Delsarte–Yudin and Cohn–Woo three-point bounds for 50 particles on the sphere S⁷ with the exponential repulsion exp(−1.5r)

N = 50 classical particles lie on the unit sphere in ℝ⁸, and r is the chord between two. The energy E sums exp(−1.5r) over all 1225 pairs, and E₀ is its minimum.

Bounds are rounded outwards (lower ones down, upper ones up). The percentages that pairs and triples leave or close come from the printed bounds.

Write exp(−1.5r) as f(t), with t = x·y = 1 − r²/2. The zonal polynomials of S⁷ are P₁ = t, P₂ = (8t² − 1)/7, P₃ = (10t³ − 3t)/7, P₄ = (40t⁴ − 20t² + 1)/21, P₅ = (56t⁵ − 40t³ + 5t)/21, … By the addition theorem, each structure factor S_k = 1 + (1/25) Σ_pairs P_k(t) is a sum of squares. For h = Σ c_k P_k,
E = 1250 c₀ − 25 h(1) + Σ_pairs (f − h) + 25 Σ_(k≥1) c_k S_k,
so E₀ ≥ 1250 c₀ − 25 h(1) if h ≤ f and c₁, c₂, … ≥ 0.

Where should h touch f? The uniform moments are ⟨t^j⟩ = 0, 1/8, 0, 3/80, 0, … If S₁ to S_m vanished, a particle's 49 partners would have Σ t^j = 50⟨t^j⟩ − 1 = −1, 21/4, −1, 7/8, −1, … up to j = m. Rule m, the Gauss or Radau quadrature for these sums, puts w partners at each root t of a polynomial. As f's derivatives are nonnegative, its Hermite interpolant there is an h ≤ f. Each has c_k ≥ 0, and proves E₀ ≥ 25 Σ w f. The last column is the rule's own 1 + Σ w P_(m+1)(t), which no real configuration can make negative. All entries are calculated from the unrounded t and w.
m | polynomial | t (w) | f(t) | lower bound | S_(m+1)
1 | 49t + 1 | −0.020 (49) | 0.1173 | 143.7 | −6.0
2 | (t + 1)(192t − 17) | −1 (4.9), 0.089 (44.1) | 0.04979, 0.1320 | 151.57 | −5.5
3 | 164t² + 28t − 17 | −0.418 (19.72), 0.248 (29.28) | 0.07994, 0.1588 | 155.671 | −0.30
4 | (t + 1)(170t² + 22t − 17) | −1 (0.29), −0.387 (20.58), 0.258 (28.13) | 0.04979, 0.08219, 0.1609 | 155.784 | 1.5
At m = 5, 30t³ + 140t² + 19t − 14 has a root outside (−1, 1). Rule 4 has S₆ = 2.3, S₇ = 0.16, S₈ = 0.81, S₉ = 0.97, S₁₀ = 1.4, and nothing negative up to k = 18, so by duality those degrees add nothing.

For an explicit h of degree 4, round the nodes to −1, −0.4, −0.4, 0.3, 0.3 (doubled where h is tangent). Calculated unrounded and shown to 6 decimals, f's divided differences are
order 0: 0.049787, 0.08127, 0.08127, 0.169513, 0.169513
order 1: 0.052471, 0.072852, 0.126062, 0.214897
order 2: 0.033968, 0.076014, 0.126908
order 3: 0.032343, 0.072705
order 4: 0.031047
h = 0.049787 + 0.052471(t + 1) + 0.033968(t + 1)(t + 0.4) + 0.032343(t + 1)(t + 0.4)² + 0.031047(t + 1)(t + 0.4)²(t − 0.3)
= 0.11953 + 0.127102t + 0.105226t² + 0.078914t³ + 0.031047t⁴
= 0.133848 + 0.150776 P₁ + 0.105656 P₂ + 0.05524 P₃ + 0.0163 P₄.
Here f − h = (t + 1)(t + 0.4)²(t − 0.3)² f⁽⁵⁾(ξ)/120 ≥ 0, h(1) = 0.46182 and E₀ ≥ 155.76.

Could real particles follow rule 4? Call its shells A, B, C. The polynomials ℓ_a = Σ ℓ_ak P_k that are 1 on shell a and 0 on the others are 0.0324 + 0.1679 P₁ + 1.1355 P₂, 0.3365 − 1.8763 P₁ − 2.2129 P₂, 0.631 + 1.7084 P₁ + 1.0774 P₂. Sums of their products would be uniform averages, so a pair in shell c, at t, would carry 50 Σ ℓ_ak ℓ_bk P_k(t)/n_k − ℓ_a(1)δ_bc − ℓ_b(1)δ_ac triangles with the other sides a and b, where n_k = 1, 8, 35 counts harmonics. The table uses the unrounded t and ℓ, and takes each triangle on one of its sides.
ab on c | Gram determinant | count
AA on A | −4 | −0.953
AB on A | −1.925 | 2.678
AC on A | −0.55 | −2.439
BB on A | −0.601 | −9.345
BC on A | −0.017 | 27.247
CC on A | −0.266 | 3.326
BB on B | 0.433 | 4.843
BC on B | 0.711 | 14.867
CC on B | 0.665 | 12.888
CC on C | 0.835 | 17.672
The count is negative for AA on A, AC on A and BB on A. The count is positive, although a negative determinant forbids the triangle, for AB on A, BC on A and CC on A.

For three distinct particles x, y, z let u = x·y, v = x·z, p = y·z − uv and q = (1 − u²)(1 − v²). The zonal polynomials of the azimuths about x become Q₀ = 1, Q₁ = p, Q₂ = (7p² − q)/6, Q₃ = (3p³ − pq)/2, Q₄ = (33p⁴ − 18p²q + q²)/16, Q₅ = (143p⁵ − 110p³q + 15pq²)/48, … Averaged over triples, M_k[i, j] = 48⟨u^i v^j Q_k⟩ + ⟨u^(i+j) (1 − u²)^k⟩ is positive semidefinite, by the same addition theorem, and the Gram determinant requires q ≥ p². A semidefinite program adds this up to total degree D, and interval arithmetic verifies its bound.
D | moments | nearest shells t (w) with w > 0.06, uncertified | lower bound | seconds
8 | 40 | −1 (0.1), −0.87 (0.4), −0.38 (20.5), 0.26 (28) | 155.801 | 0.4
10 | 66 | −0.79 (0.8), −0.38 (19.2), −0.12 (1.6), 0.26 (27.4) | 155.815 | 0.3
12 | 101 | …, −0.87 (0.1), −0.52 (7.1), −0.3 (14.2), 0.11 (1.8), 0.27 (25.7) | 155.825 | 2.6
14 | 146 | …, −0.56 (4.5), −0.35 (15.3), −0.1 (1.7), 0.2 (7.1), 0.28 (20.2) | 155.829 | 5.6
16 | 203 | …, −0.38 (9.3), −0.26 (7.1), 0.15 (3.1), 0.27 (23.9), 0.38 (0.6) | 155.830 | 15

The best of 1000 numerical descents has, numerically, 24 kinds of site, with t from −0.645 to 0.499. Its verified energy gives 155.830 ≤ E₀ ≤ 155.938. Random positions average 165.647, so the correlation energy (the amount that the upper bound saves) is 9.709. Pairs alone leave 1.6% of the correlation energy. Triples close 11.0% of that at D = 8, 20.1% at D = 10, 26.6% at D = 12, 29.2% at D = 14 and 29.9% at D = 16, leaving 1.1%.

At D = 10 the gain over pairs (uncertified) falls to 86% without M₀, 16% without M₁, 36% without M₂ and 32% without M₃. It stays above 95% without any one of q ≥ p², M₄ and M₅. At D = 16, S₁ to S₆ are 0, 0.00013, 0, 0.017, 1.7, 1.8 in the relaxed optimum (where 0 means under 10⁻⁴) and 1.6×10⁻⁹, 0.00015, 0.0077, 0.080, 1.8, 1.5 in the trial. On the trial, the certificate's slack comes from M₃ (34%), penalized triangles (27%), M₂ (19%), M₄ (10%) and smaller terms (10%). No pair's slack can exceed the gap, so interval bounds on it show that a ground state has every r ≥ 0.08.